Hydrogen in a spherical cavity with a Robin wall: local-energy bounds

In atomic units, H = −½∇² − 1/r acts in the 3D continuum region r < 6, with ∂ψ/∂r = −0.25ψ at r = 6. Bound E, the lowest level with ℓ = 2, from both sides. Levels are counted within that sector.

Bounds are rounded outwards (lower ones down, upper ones up). Gaps come from the printed numbers.

Put r = 6x and write the radial function as r² f(x). On 0 < x < 1,
  Hf = [−x f″ − 6f′ − 12f]/(72x).
The boundary condition is f′(1) = −(7/2)f(1). If f > 0 inside, E lies between the extremes of the local energy e = Hf/f (Barta). For e to stay finite, f needs f′(0) = −2f(0) (the cusp).

For f = a₀ + a₁x + a₂x² that means 2a₀ + a₁ = 0 and 7a₀ + 9a₁ + 11a₂ = 0, so f = 1 − 2x + x². It has a multiple zero at an end, and gives no two-sided bound.

Degree 6 allows:
  f = 227 − 454x + 380x² − 179x³ + 53x⁴ − 10x⁵ + x⁶,
  f′ = −454 + 760x − 537x² + 212x³ − 50x⁴ + 6x⁵,
  f″ = 760 − 1074x + 636x² − 200x³ + 30x⁴,
  72x·Hf = 128x − 264x² + 240x³ − 136x⁴ + 54x⁵ − 12x⁶,
  e = (64 − 132x + 120x² − 68x³ + 27x⁴ − 6x⁵)/(8172 − 16344x + 13680x² − 6444x³ + 1908x⁴ − 360x⁵ + 36x⁶).
Expand both polynomials in x^j(1 − x)^(6 − j):
j | numerator | denominator | ratio
0 | 64 | 8172 | 0.007832
1 | 252 | 32688 | 0.007709
2 | 420 | 54540 | 0.007701
3 | 372 | 48276 | 0.007706
4 | 183 | 23796 | 0.007690
5 | 48 | 6156 | 0.007797
6 | 5 | 648 | 0.007716
The denominators are positive, so f has no other zero and e is a weighted mean of the ratios. Rows 4 and 0 prove 0.007690 ≤ E ≤ 0.007832.

Degree 7 does better:
  f = 18085 − 36170x + 30284x² − 14303x³ + 4298x⁴ − 869x⁵ + 118x⁶ − 9x⁷,
  f′ = −36170 + 60568x − 42909x² + 17192x³ − 4345x⁴ + 708x⁵ − 63x⁶,
  f″ = 60568 − 85818x + 51576x² − 17380x³ + 3540x⁴ − 378x⁵,
  72x·Hf = 10064x − 20136x² + 16908x³ − 8126x⁴ + 2640x⁵ − 660x⁶ + 108x⁷,
  e = (5032 − 10068x + 8454x² − 4063x³ + 1320x⁴ − 330x⁵ + 54x⁶)/(651060 − 1302120x + 1090224x² − 514908x³ + 154728x⁴ − 31284x⁵ + 4248x⁶ − 324x⁷).
Expand both polynomials in x^j(1 − x)^(7 − j):
j | numerator | denominator | ratio
0 | 5032 | 651060 | 0.00772893
1 | 25156 | 3255300 | 0.00772771
2 | 53718 | 6949764 | 0.00772947
3 | 63307 | 8191512 | 0.00772837
4 | 44368 | 5742036 | 0.00772688
5 | 18444 | 2386152 | 0.00772960
6 | 4188 | 542052 | 0.00772620
7 | 399 | 51624 | 0.00772896
Rows 6 and 5, rounded outwards, prove 0.00772619 ≤ E ≤ 0.00772960. Subdivision sharpens that to 0.00772785 ≤ E ≤ 0.00772897, with e least near x = 0.88.

The next level in the sector is Δ ≈ 0.462 higher. Polynomials fitted to flatten e about a numerical solution's energy, checked exactly, give:
degree | lower | upper | gap/Δ | seconds
4 | 0.0054 | 0.0101 | 0.010 | 0.007
6 | 0.0077244 | 0.0077318 | 1.6e-5 | 0.01
8 | 0.0077280799 | 0.0077280815 | 3.5e-9 | 0.01

At E ≈ 0.007728 the eigenfunction's series begins 1 − 2x + 1.67x² − 0.791x³ + 0.238x⁴ − 0.0483x⁵, and f/18085 begins 1 − 2x + 1.67x² − 0.791x³ + 0.238x⁴ − 0.0481x⁵. The printed f of degree 7 has ⟨r⟩ ≈ 4.618, against 4.618 for the eigenfunction (both uncertified). Its bounds are 2.4e-6 Δ apart, while its mean energy agrees with E to 1e-8 Δ.

Local-energy bounds on the lowest level at four values of ℓ:
ℓ | lower | upper
0 | −0.50062 | −0.50061
1 | −0.13362 | −0.13361
2 | 0.00772 | 0.00773
3 | 0.15993 | 0.15994
So E lies above the lowest levels of ℓ = 0 and 1, and below every level of ℓ = 3.